Proving the ground-state spin of an eight-site piece of the triangular lattice as the repulsion varies

The sites, with one orbital each, lie on a triangular grid:

 1   2       3
   4   5   6   7
             8

The 11 nearest-neighbour bonds are 1–2, 4–5–6–7–8, 1–4, 2–4, 2–5, 3–6, 3–7 and 6–8. The Hamiltonian is H = −t Σ hᵢⱼ + U Σ nᵢ↑nᵢ↓, where hᵢⱼ = Σσ (c†ᵢσ cⱼσ + h.c.) hops along a bond. Here t = −1, so energies are in units of |t|.

E(S) is the finite model's lowest energy with 10 electrons and total spin S. Which spin is lowest at each point of 0.25 ≤ U ≤ 1.5?

Lower bounds are rounded down, intervals where the spin is proved are rounded inwards, and those that contain a crossing outwards. Percentages come from the printed intervals.

The one-electron levels are −2, −1.446, −1 (twice), 0, 0.203, 2.370 and 2.872, so 10 free electrons close a shell below a gap of 0.203. Values on a grid prove nothing in between, but each E is a minimum of functions linear in U, and so is concave. It therefore lies above the chord through any two lower bounds, between their points, and below the straight line ⟨H(U)⟩ of any one trial state, whose slope is that state's number of doubly occupied sites. The lower bounds below come from verified Cholesky factorizations (the numbers of multiplets are 1176 for S = 0 and 1512 for S = 1; 7.4 s in all), and the lines from the lowest state at each point, rounded upwards.

U | E(0) ≥ | line above E(0) | E(1) ≥ | line above E(1) | other spins ≥
0.25 | −10.0736 | −10.8848 + 3.2453U | −9.9615 | −10.6834 + 2.8879U | −6.6732
0.572 | −9.0398 | −10.8562 + 3.1757U | −9.0398 | −10.6626 + 2.8373U | −5.8546
0.6 | −8.9510 | −10.8526 + 3.1696U | −8.9604 | −10.66 + 2.8329U | −5.7841
0.7 | −8.6536 | −10.6413 + 2.8398U | −8.6779 | −10.65 + 2.8175U | −5.5329
1 | −7.8097 | −10.5962 + 2.7866U | −7.8395 | −10.6113 + 2.7719U | −4.7869
1.5 | −6.4372 | −10.4944 + 2.7049U | −6.4719 | −10.5207 + 2.6993U | −3.5666

The lines above E(1) from U = 1 and 1.5 meet at U ≈ 1.24793, at a height of −7.1522. The nearest rival chord, under E(0), is at −7.1291 there and clears both ends too, so S = 1 on that whole interval. Between U = 0.25 and 0.572, the chord under E(1) minus the line −10.8848 + 3.2453U above E(0) goes from 0.111975 to −0.0113116, which gives S = 0 from 0.25 up to 0.542. The points were chosen one at a time, each near the middle of a long stretch that was still open. Using every interval's chords and the lines from its two ends, they decide this much:

point added | proved | share of the range left open
0.25 and 1.5 | S = 0 on (0.25, 0.49); S = 1 on (1.34, 1.5) | 68%
1 | S = 0 on (0.25, 0.51); S = 1 on (0.88, 1.5) | 30%
0.7 | S = 0 on (0.25, 0.53); S = 1 on (0.63, 1.5) | 8.0%
0.6 | S = 0 on (0.25, 0.569); S = 1 on (0.576, 1.5) | 0.56%
0.572 | S = 0 on (0.25, 0.57167); S = 1 on (0.57241, 1.5) | 0.059%

The singlet and the triplet cross somewhere in 0.57167 ≤ U ≤ 0.57241. At U = 0.572 their lines' slopes are 3.1757 and 2.8373, so raising U favours the triplet.